A donor with mass ratio 2 in a magnetic field of 4, m = −1: a lower bound from the local energy, built term by term

An electron moves at distance r from a charge 1 fixed at the origin, and at distance ρ from the z axis. Its mass is 2 along z and 1 across, so throughout, the z terms of ∇² and of products of gradients are divided by 2. A magnetic field of strength 4 is parallel to z. In the symmetric gauge, and with spin left out, it adds 4²/8 times the squared distance from the axis, and 4/2 times the angular momentum about it. E is the lowest level with angular momentum −1 about the z axis. In the crystal's effective atomic units
  H = −∇²/2 + V, with V = −1/r − 2 + 2ρ².
A large variational calculation gives E ≈ 1.11295 (computed), and the continuum for this symmetry starts at 2. The task is to prove a lower bound without a basis set.

The configurations are 0 ≤ ρ ≤ r. The lowest state is unique and has no nodes beyond those that its symmetry forces, so it is χ times a function of r and ρ, where χ = x − iy. As ∇²χ = 0, ∇²(χf) = χΔf, where Δf = ∇²f + 2∇χ·∇f/χ. Then
  |∇r|² = 1/2 + ρ²/(2r²), |∇ρ|² = 1, ∇r·∇ρ = ρ/r, Δr = 4/r − ρ²/(2r³), Δρ = 3/ρ.

The local energy of φ = χ exp(−S) is
  W = Hφ/φ = V + ΔS/2 − |∇S|²/2.
For any state ψ of this form, integration by parts gives ⟨ψ|H − W|ψ⟩ = ∫|∇ψ − ψ∇φ/φ|²/2 ≥ 0, so E ≥ inf W (Barta's inequality). Here S must be finite inside the region. It may have cusps, but no kink across a surface, which would add a delta function to W. W is concave in the coefficients of S, so optimizing them is a convex problem with one constraint for each configuration, and only a few constraints are active. Adding a multiple of f to S changes W at the rate Δf/2 − ∇S·∇f. It can raise the best bound by at most its coefficient times the sum of these rates, weighted by the active constraints' Lagrange multipliers. Limits are for ε → 0⁺. Where W diverges, the constraint is that its leading coefficient is not negative, and the rates are those of that coefficient. The rates use the printed coefficients. Multipliers and optimized values are only computed. The multipliers add up to 1, apart from those where W diverges, and negligible ones are left out. “Proved” means that W ≥ the bound, with its denominators cleared, was verified rigorously for all configurations by Bernstein subdivision. Proved bounds are rounded down, and the gaps and their percentages come from the bounds and E as printed.

Start with S = αr, for which
  W = (2α − 1)/r − αρ²/(4r³) − α²/4 − 2 − α²ρ²/(4r²) + 2ρ².
With α = 0.6, E ≥ −2.1 is proved, which leaves a gap of 3.2 to the computed E.
At the optimum, the active constraints are:
  (1) r = 1/ε, ρ = 0 (far away, along the axis): W → −α²/4 − 2, multiplier 0.98
  (2) r = 0.1, ρ = 0.1 (perpendicular to the axis): W = −α²/2 + 35α/2 − 599/50, multiplier 0.02
Constraint (2) lies on r = ρ, where
  W = (7α − 4)/(4ρ) − α²/2 − 2 + 2ρ².

Each new term comes from a scan of simple ones, with constants sized from the variational wave function. Every candidate in turn is added, with all the coefficients roughly optimized, and one is picked by how much of the gap it closes, with a penalty for a long Δf. The other candidates shown are sampled afterwards, favouring those that gain, but leaving out any that beat it or nearly tie. Pairs of the candidates shown are tried too, though some may be skipped. A pair is kept only if it looks clearly better than those tried that include the term picked and have no tiny coefficient. The search also tries dropping a term that it added earlier, or changing any constant in it. These tries are reported only when they are adopted.

Round 1. About 55 candidates are tried for a term βf, including these:
  f = rρ²/(0.3 + r), Δf = 8r/(0.3 + r) + 8ρ²/(r(0.3 + r)) − ρ⁴/(2r³(0.3 + r)) − ρ⁴/(2r²(0.3 + r)²) − 9ρ²/(0.3 + r)² + rρ²/(0.3 + r)³ + ρ⁴/(r(0.3 + r)³).
  f = ln(3 + ρ²), Δf = 8/(3 + ρ²) − 4ρ²/(3 + ρ²)².
  f = ρ⁴/(1 + r)³, Δf = 24ρ²/(1 + r)³ − 36ρ⁴/(r(1 + r)⁴) + 3ρ⁶/(2r³(1 + r)⁴) + 6ρ⁶/(r²(1 + r)⁵) + 6ρ⁴/(1 + r)⁵.
  f = ρ²/r, Δf = 8/r − 7ρ²/r³ + 3ρ⁴/(2r⁵).
  f = ρ⁴/(0.3 + r)³, Δf = 24ρ²/(0.3 + r)³ − 36ρ⁴/(r(0.3 + r)⁴) + 3ρ⁶/(2r³(0.3 + r)⁴) + 6ρ⁶/(r²(0.3 + r)⁵) + 6ρ⁴/(0.3 + r)⁵.
With all the coefficients optimized again:
  f | rates at (1), (2) | weighted sum | best β | bound
  rρ²/(0.3 + r) | 4, 1.6 | 4.0 | 0.92 | 0.9
  ln(3 + ρ²) | 1.3, 1.3 | 1.3 | 2.9 | 0.5
  ρ⁴/(1 + r)³ | 0, 0.077 | 0.0015 | no gain (meaning under about 1% of what is left to gain)
  ρ²/r | 0, 12 | 0.24 | 2.8 | −2.0
  ρ⁴/(0.3 + r)³ | 0, 1.2 | 0.024 | no gain
Keep rρ²/(0.3 + r), so that S = αr + βrρ²/(0.3 + r).
With β = 0.92 and α = 0.7, E ≥ 0.946 is proved, which leaves a gap of 0.17.
At the optimum, the active constraints are:
  (1) r = 0.99, ρ = 0.99 (perpendicular to the axis): multiplier 0.9
  (2) r = 0.3, ρ = 0.3 (perpendicular to the axis): multiplier 0.1

Round 2. About 50 candidates are tried for a term γf, including these:
  f = ρ²/(3 + ρ), Δf = 8/(3 + ρ) − 7ρ/(3 + ρ)² + 2ρ²/(3 + ρ)³.
  f = ρ²/(3 + r)², Δf = 8/(3 + r)² − 16ρ²/(r(3 + r)³) + ρ⁴/(r³(3 + r)³) + 3ρ⁴/(r²(3 + r)⁴) + 3ρ²/(3 + r)⁴.
  f = ln(2 + r² − ρ²), Δf = (2 − r² + ρ²)/(2 + r² − ρ²)².
  f = ρ⁴/(0.3 + r)⁴, Δf = 24ρ²/(0.3 + r)⁴ − 48ρ⁴/(r(0.3 + r)⁵) + 2ρ⁶/(r³(0.3 + r)⁵) + 10ρ⁶/(r²(0.3 + r)⁶) + 10ρ⁴/(0.3 + r)⁶.
  f = ρ²/(1 + ρ), Δf = 8/(1 + ρ) − 7ρ/(1 + ρ)² + 2ρ²/(1 + ρ)³.
With all the coefficients optimized again:
  f | rates at (1), (2) | weighted sum | best γ | bound
  ρ²/(3 + ρ) | −0.18, 0.94 | −0.068 | −0.14 | 0.952
  ρ²/(3 + r)² | −0.065, 0.25 | −0.034 | −1.4 | 0.969
  ln(2 + r² − ρ²) | 0.25, 0.25 | 0.25 | 0.52 | 1.038
  ρ⁴/(0.3 + r)⁴ | −0.65, 1.6 | −0.43 | −0.22 | 1.001
  ρ²/(1 + ρ) | −0.43, 2.1 | −0.18 | no gain
Keep ln(2 + r² − ρ²), so that S = αr + βrρ²/(0.3 + r) + γ ln(2 + r² − ρ²).
With γ = 0.5, β = 0.92 and α = 0.733, E ≥ 1.037 is proved, which leaves a gap of 0.076.
At the optimum, the active constraints are:
  (1) r = 1.28, ρ = 1.28 (perpendicular to the axis): multiplier 0.53
  (2) r = 0.93, ρ = 0 (along the axis): multiplier 0.47
Constraint (2) lies on ρ = 0, where
  W = (2α − 1)/r − 2 + γ/(2(2 + r²)) − γr²/(2 + r²)² + 4βr/(0.3 + r) − (α + 2γr/(2 + r²))²/4.

Round 3. Try other constants in the term rρ²/(0.3 + r), written as rρ²/(k + r):
  k = 0.05: 1.043
  k = 0.1: 1.057
  k = 1: 0.928
  k = 2: 0.716
Keep k = 0.1, so that S = αr + βrρ²/(0.1 + r) + γ ln(2 + r² − ρ²).
With γ = 0.76, β = 0.87 and α = 0.61, E ≥ 1.055 is proved, which leaves a gap of 0.058.
At the optimum, the active constraints are:
  (1) r = 1.12, ρ = 0.97 (at 60° to the axis): multiplier 0.95
  (2) r = 0.9, ρ = 0.9 (perpendicular to the axis): multiplier 0.03
  (3) r = 0.08, ρ = 0.08 (perpendicular to the axis): multiplier 0.02

Round 4. About 50 candidates are tried for a term δf, including these:
  f = ρ²/(0.5 + r²), Δf = 8/(0.5 + r²) − 17ρ²/(0.5 + r²)² + 4r²ρ²/(0.5 + r²)³ + 4ρ⁴/(0.5 + r²)³.
  f = ρ²/(5 + r²), Δf = 8/(5 + r²) − 17ρ²/(5 + r²)² + 4r²ρ²/(5 + r²)³ + 4ρ⁴/(5 + r²)³.
  f = ln(3 + ρ²).
  f = ln(1 + ρ²), Δf = 8/(1 + ρ²) − 4ρ²/(1 + ρ²)².
  f = r²ρ²/(5 + r²), Δf = 8r²/(5 + r²) + 17ρ²/(5 + r²) − 21r²ρ²/(5 + r²)² − 4ρ⁴/(5 + r²)² + 4r⁴ρ²/(5 + r²)³ + 4r²ρ⁴/(5 + r²)³.
With all the coefficients optimized again:
  f | rates at (1), (2), (3) | weighted sum | best δ | bound
  ρ²/(0.5 + r²) | −0.52, −0.89, 7.5 | −0.37 | −0.047 | 1.070
  ρ²/(5 + r²) | −0.099, −0.059, 0.77 | −0.080 | −0.45 | 1.089
  ln(3 + ρ²) | −0.15, −0.049, 1.3 | −0.12 | −0.20 | 1.073
  ln(1 + ρ²) | −0.56, −0.36, 3.9 | −0.46 | −0.029 | 1.066
  r²ρ²/(5 + r²) | 0.37, 0.53, 0.016 | 0.37 | 0.096 | 1.088
Keep ρ²/(5 + r²), so that S = αr + βrρ²/(0.1 + r) + γ ln(2 + r² − ρ²) + δρ²/(5 + r²).
With δ = −0.45, γ = 0.73, β = 0.94 and α = 0.621, E ≥ 1.088 is proved, which leaves a gap of 0.025.
At the optimum, the active constraints are:
  (1) r = 1.45, ρ = 1.27 (at 61° to the axis): multiplier 0.444
  (2) r = 0.7, ρ = 0.7 (perpendicular to the axis): multiplier 0.39
  (3) r = 1.1, ρ = 0 (along the axis): multiplier 0.16
  (4) r = 0.1, ρ = 0.1 (perpendicular to the axis): multiplier 0.006

Round 5. About 45 candidates are tried for a term ηf, including these:
  f = ρ²/r.
  f = ln(3 + r), Δf = 4/(r(3 + r)) − ρ²/(2r³(3 + r)) − 1/(2(3 + r)²) − ρ²/(2r²(3 + r)²).
  f = ln(0.5 + r²), Δf = 9/(0.5 + r²) − 2r²/(0.5 + r²)² − 2ρ²/(0.5 + r²)².
  f = ρ⁴/(r³(3 + r)), Δf = 24ρ²/(r³(3 + r)) − 30ρ⁴/(r⁵(3 + r)) + 15ρ⁶/(2r⁷(3 + r)) − 9ρ⁴/(r⁴(3 + r)²) + 7ρ⁶/(2r⁶(3 + r)²) + ρ⁴/(r³(3 + r)³) + ρ⁶/(r⁵(3 + r)³).
  f = ρ⁴/(0.3 + r)³.
  f = ρ⁴/(r³(1 + r)), Δf = 24ρ²/(r³(1 + r)) − 30ρ⁴/(r⁵(1 + r)) + 15ρ⁶/(2r⁷(1 + r)) − 9ρ⁴/(r⁴(1 + r)²) + 7ρ⁶/(2r⁶(1 + r)²) + ρ⁴/(r³(1 + r)³) + ρ⁶/(r⁵(1 + r)³).
With all the coefficients optimized again:
  f | rates at (1), (2), (3), (4) | weighted sum | best η | bound
  ρ²/r | −1.57, 0.0458, 3.64, 11.8 | −0.026 | no gain
  ln(3 + r) | −0.316, 0.169, 0.292, 5.36 | 0.0045 | no gain
  ln(0.5 + r²) | −1.67, 1.09, 1.50, 8.46 | −0.026 | no gain
  ρ⁴/(r³(3 + r)) | −0.28, −0.28, 0, 1.9 | −0.22 | −0.043 | 1.0944
  ρ⁴/(0.3 + r)³ | −0.90, 0.27, 0, 1.2 | −0.29 | −0.0084 | 1.0908
  ρ⁴/(r³(1 + r)) | −0.44, −0.78, 0, 4.0 | −0.48 | −0.017 | 1.0950
Keep ρ⁴/(r³(1 + r)), so that S = αr + βrρ²/(0.1 + r) + γ ln(2 + r² − ρ²) + δρ²/(5 + r²) + ηρ⁴/(r³(1 + r)).
With η = −0.017, δ = −0.48, γ = 0.69, β = 0.942 and α = 0.627, E ≥ 1.0949 is proved, which leaves a gap of 0.018.
At the optimum, the active constraints are:
  (1) r = 1.07, ρ = 0.86 (at 53° to the axis): multiplier 0.712
  (2) r = 0.73, ρ = 0.73 (perpendicular to the axis): multiplier 0.2
  (3) r = 2.01, ρ = 1.88 (at 69° to the axis): multiplier 0.08
  (4) r = 0.1077, ρ = 0.1 (at 68° to the axis): multiplier 0.008

Round 6. About 45 candidates are tried for a term ζf, including these:
  f = r²/(5 + r²), Δf = 5(45 + 5r² − 4ρ²)/(5 + r²)³.
  f = ρ²/(1 + r²), Δf = 8/(1 + r²) − 17ρ²/(1 + r²)² + 4r²ρ²/(1 + r²)³ + 4ρ⁴/(1 + r²)³.
  f = r/(3 + ρ²), Δf = 4/(r(3 + ρ²)) − ρ²/(2r³(3 + ρ²)) − 8r/(3 + ρ²)² − 4ρ²/(r(3 + ρ²)²) + 8rρ²/(3 + ρ²)³. It makes ε²W → −ζ²/128 at r = 1/ε + 1, ρ = 1, so ζ = 0.
  f = ρ⁶/r⁵, Δf = 48ρ⁴/r⁵ − 65ρ⁶/r⁷ + 35ρ⁸/(2r⁹).
  f = r²/(0.5 + r²), Δf = 2(9 + 10r² − 8ρ²)/(1 + 2r²)³.
With all the coefficients optimized again:
  f | rates at (1), (2), (3), (4) | weighted sum | best ζ | bound
  r²/(5 + r²) | 0.0153, 0.245, −0.755, 0.865 | 0.0064 | 0.098 | 1.0957
  ρ²/(1 + r²) | −0.14, −0.11, −0.77, 3.7 | −0.15 | −0.019 | 1.0970
  ρ⁶/r⁵ | 1.1, −1.4, −3.3, 17 | 0.38 | 0.0027 | 1.0958
  r²/(0.5 + r²) | −0.29, −0.083, −0.34, 8.2 | −0.18 | −0.057 | 1.0985
Keep r²/(0.5 + r²), so that S = αr + βrρ²/(0.1 + r) + γ ln(2 + r² − ρ²) + δρ²/(5 + r²) + ηρ⁴/(r³(1 + r)) + ζr²/(0.5 + r²).
With ζ = −0.06, η = −0.024, δ = −0.6, γ = 0.59, β = 0.927 and α = 0.7214, E ≥ 1.0981 is proved, which leaves a gap of 0.015.

In all, S = 0.7214r + 0.927rρ²/(0.1 + r) + 0.59 ln(2 + r² − ρ²) − 0.6ρ²/(5 + r²) − 0.024ρ⁴/(r³(1 + r)) − 0.06r²/(0.5 + r²)
gives E ≥ 1.0981. The gap is 0.46% of the first one, and 1.7% of the binding energy. Optimized, all the terms give 1.0985, and leaving out one that was added earlier would give:
  without rρ²/(0.1 + r): −2.1
  without ln(2 + r² − ρ²): 1.041
  without ρ²/(5 + r²): 1.066
  without ρ⁴/(r³(1 + r)): 1.090